Casimir inequalities for the spin-(1, ½, ½) Heisenberg AB₂ chain

Each cell n ∈ ℤ has spins aₙ, bₙ and cₙ of lengths 1, ½ and ½ (ħ = 1), and

H = Σₙ [aₙ·bₙ + aₙ·cₙ + bₙ·aₙ₊₁ + cₙ·aₙ₊₁].

Bound the ground-state energy per cell, e, in exact rationals by adding angular momenta.

Bounds and percentage ranges are rounded outwards (lower ends down, upper ends up). The gap and percentages come from the printed bounds.

Averaged over n, let x = ⟨aₙ·bₙ + aₙ·cₙ + bₙ·aₙ₊₁ + cₙ·aₙ₊₁⟩/4, so that e = 4x. A block here is two groups of spins, with one coupling inside each and one between them. The pairs in a group of total length A add up to [A(A + 1) − Σs(s + 1)]/2, and groups of lengths A ≥ B have a scalar product in [−B(A + 1), AB]. A block's lowest level, averaged over its images under the lattice's symmetries, is a linear inequality on the means, and a linear program combines these.

Single bonds give x ≥ −1, so e ≥ −4.

Blocks of three spins:
- b₁·(a₁ + a₂) ≥ −½×(2 + 1), so x ≥ −3/4 (the last optimum had −1).
Then e = 4x ≥ −3. An optimal point is x = −3/4. Such blocks of four, five or six gain nothing in x alone.

All two-group blocks of up to six among seven consecutive spins (ordered a₁, b₁, c₁, a₂, …), with 9 unknowns, stay at −3.

From above, take products of blocks in which two groups at full length are coupled to their least total spin. The projection theorem gives the moments, and a bond between blocks has their product. Periods of 1, 2 and 3 cells were searched.
- Single spins, repeated every cell: point a₁ up and b₁, c₁ down. Then x = −1/2, so e ≤ −2.
- Pairs: nothing lower was found.
- Up to five spins, repeated every three cells: couple a₁ + a₂ (spin 2) with b₁ + c₁ (spin 1) to total spin 1, pointing up, so that, for example, ⟨a₁·b₁⟩ = −3/4, ⟨aᶻ₁⟩ = 3/4 and ⟨bᶻ₁⟩ = −1/4; couple b₂ + c₂ + b₃ + c₃ (spin 2) with a₃ to total spin 1, pointing down, so that, for example, ⟨b₂·a₃⟩ = −3/4, ⟨bᶻ₂⟩ = −3/8 and ⟨aᶻ₃⟩ = 1/2. Then x = (−8×3/4 − 4×9/32)/12 = −19/32, so e ≤ −19/8 = −2.375.

Numerically, weighted clusters of 10 spins certify e ≥ −2.836 (0.4 s for the best cluster tried), and a matrix-product state of bond dimension 32 certifies e ≤ −2.802 (1 s). The gap between the rational bounds −3 and −19/8 is 0.625, about 22% of |e| ≈ 2.802. By the numerical bounds, the rational lower bound's own error is 26 to 32% of that gap.

The matrix-product state has x = −0.701 (uncertified).